An electron and a repulsive charge in a hard sphere with a cubic field and an electric field

In atomic units and without spin, H = ½p² + 1/r − 0.6(x⁴ + y⁴ + z⁴ − 3x²y² − 3y²z² − 3z²x²) + 0.5z in the continuum ball r < 2, with ψ = 0 at its wall. Enclose E, the lowest level with L_z ≡ 2 mod 4 and even parity in y. Levels are counted within that sector.

Bounds are rounded outwards (lower ones and floors down, upper ones up). Gaps come from the printed numbers.

Split off U = −0.6(x⁴ + y⁴ + z⁴ − 3x²y² − 3y²z² − 3z²x²) + 0.5z, which is at least −9.6 − 1 = −10.6 in the ball. The rest separates, and local energies bound its first levels:
level | orbital (m) | at least | with U = −10.6
1 | 3d (2) | 4.961 | −5.639
2 | 4f (2) | 6.858 | −3.742
3 | 5g (2) | 9.087 | −1.513
4 | 4d (2) | 11.351 | 0.751
5 | 6h (2) | 11.634 | 1.034
6 | 7i (2) | 14.488 | 3.888
7 | 7i (6) | 14.488 | 3.888
8 | 5f (2) | 14.490 | 3.890
9 | 8k (2) | 17.644 | 7.044
10 | 8k (6) | 17.644 | 7.044
11 | 6g (2) | 17.994 | 7.394
12 | 5d (2) | 20.135 | 9.535

Try f = r²(2 − r)Y(2, 2), where Y(ℓ, m) are normalized spherical harmonics with Condon–Shortley signs, taken real and going as cos mφ.
  (x⁴ + y⁴ + z⁴ − 3x²y² − 3y²z² − 3z²x²)Y(2, 2) = r⁴[(2/7)Y(2, 2) − (40√3/231)Y(4, 2) + (5√10010/2002)Y(6, 6) + (0.16847)Y(6, 2)], and ⟨r⁴⟩ = 672/143.
  zY(2, 2) = r[(√7/7)Y(3, 2)], and ⟨r⟩ = 7/5.
With ⟨½p²⟩ = 9/2 and ⟨1/r⟩ = 3/4, E ≤ 4.5 + 0.75 − 576/715 ≤ 4.445, and the variance is 8.085. Temple's bound E ≥ ⟨H⟩ − variance/(ρ − ⟨H⟩) needs a floor ρ under level 2 but above ⟨H⟩, and −3.742 is too low.

To raise it, replace U by sU − 10.6(1 − s), so that every level rises with s. A floor ρ for one level then stays valid at larger s. There, each negative root of (H − ρ)v = μ(H − ρ)²v in a basis gives a floor ρ + 1/μ for one of the levels below (Lehmann). With 184 polynomials, and each s chosen beforehand from their Ritz values:
s | floor used | new floors, from level 1 | seconds, given the matrices
0.15 | 9.535 for level 12 | −4.151, −2.131, 0.058, 2.253, 2.572, 5.371, 5.414, 5.496, 8.530, 8.685, 8.966 | 0.01
0.4 | 8.530 for level 9 | −1.700, 0.540, 2.662, 4.749, 5.125, 7.840, 7.950, 8.160 | 0.01
0.65 | 7.840 for level 6 | 0.715, 3.190, 5.244, 7.238, 7.669 | 0.01
0.8 | 7.238 for level 4 | 2.146, 4.769, 6.780 | 0.01
0.95 | 6.780 for level 3 | 3.562, 6.339 | 0.009
With ρ = 6.339 as the floor for level 2, the single function f gives about 4.4444 − 8.085/1.895, so E ≥ 0.1. Two orthogonal functions, each normalized, do better:
function | row of H | row of H² | coefficient
r²(2 − r)Y(2, 2) | 4.444, 0.981 | 27.84, 16.44 | 10
r⁴(2 − r)Y(4, 2) | 0.981, 10.255 | 16.44, 161.51 | −1
That mixture has ⟨H⟩ ≈ 435.035/101 ≈ 4.307, ⟨H²⟩ ≈ 2616.71/101 ≈ 25.91 and variance 7.36, so 0.6 ≤ E ≤ 4.4.

Lehmann's lower bound is Temple's for the best mixture. Here it and Ritz's upper bound use polynomials in r, x, y and z that vanish at the wall, and Δ ≈ 2.83 is the distance to level 2.
degree | functions | Lehmann from 6.339 | Ritz | gap/Δ | seconds, given the matrices
3 | 1 | 0.1 | 4.5 | 1.6 | 0.002
4 | 3 | 3.34 | 4.32 | 0.35 | 0.002
5 | 6 | 3.61 | 4.15 | 0.19 | 0.002
6 | 10 | 3.68 | 4.14 | 0.16 | 0.002
7 | 16 | 3.81 | 4.06 | 0.088 | 0.002
9 | 34 | 4.011 | 4.034 | 0.0081 | 0.003
11 | 61 | 4.0268 | 4.0320 | 0.0018 | 0.004
13 | 100 | 4.03151 | 4.03171 | 7.1e-5 | 0.007
16 | 184 | 4.0316929 | 4.0316953 | 8.5e-7 | 0.02
The first floor, −3.742, is below E itself.

The best function has ⟨x⁴ + y⁴ + z⁴ − 3x²y² − 3y²z² − 3z²x²⟩ ≈ 2.02 (f has 1.34) and ⟨z⟩ ≈ −0.0592 (f has 0), and its largest weights are 0.9546 on Y(2, 2), 0.0299 on Y(4, 2), 0.0069 on Y(6, 6), 0.0050 on Y(3, 2) and 0.0031 on Y(6, 2) (uncertified).

Scaling the applied fields:
factor | steps in s | level 2's floor before | after | lower | upper
0.1 | 1 | 5.798 | 6.872 | 4.89501 | 4.89502
0.3 | 2 | 3.678 | 6.894 | 4.74460 | 4.74461
0.7 | 3 | −0.562 | 6.897 | 4.37418 | 4.37419
1 | 5 | −3.742 | 6.339 | 4.03169 | 4.03170
At factor 1.3 no bound was found.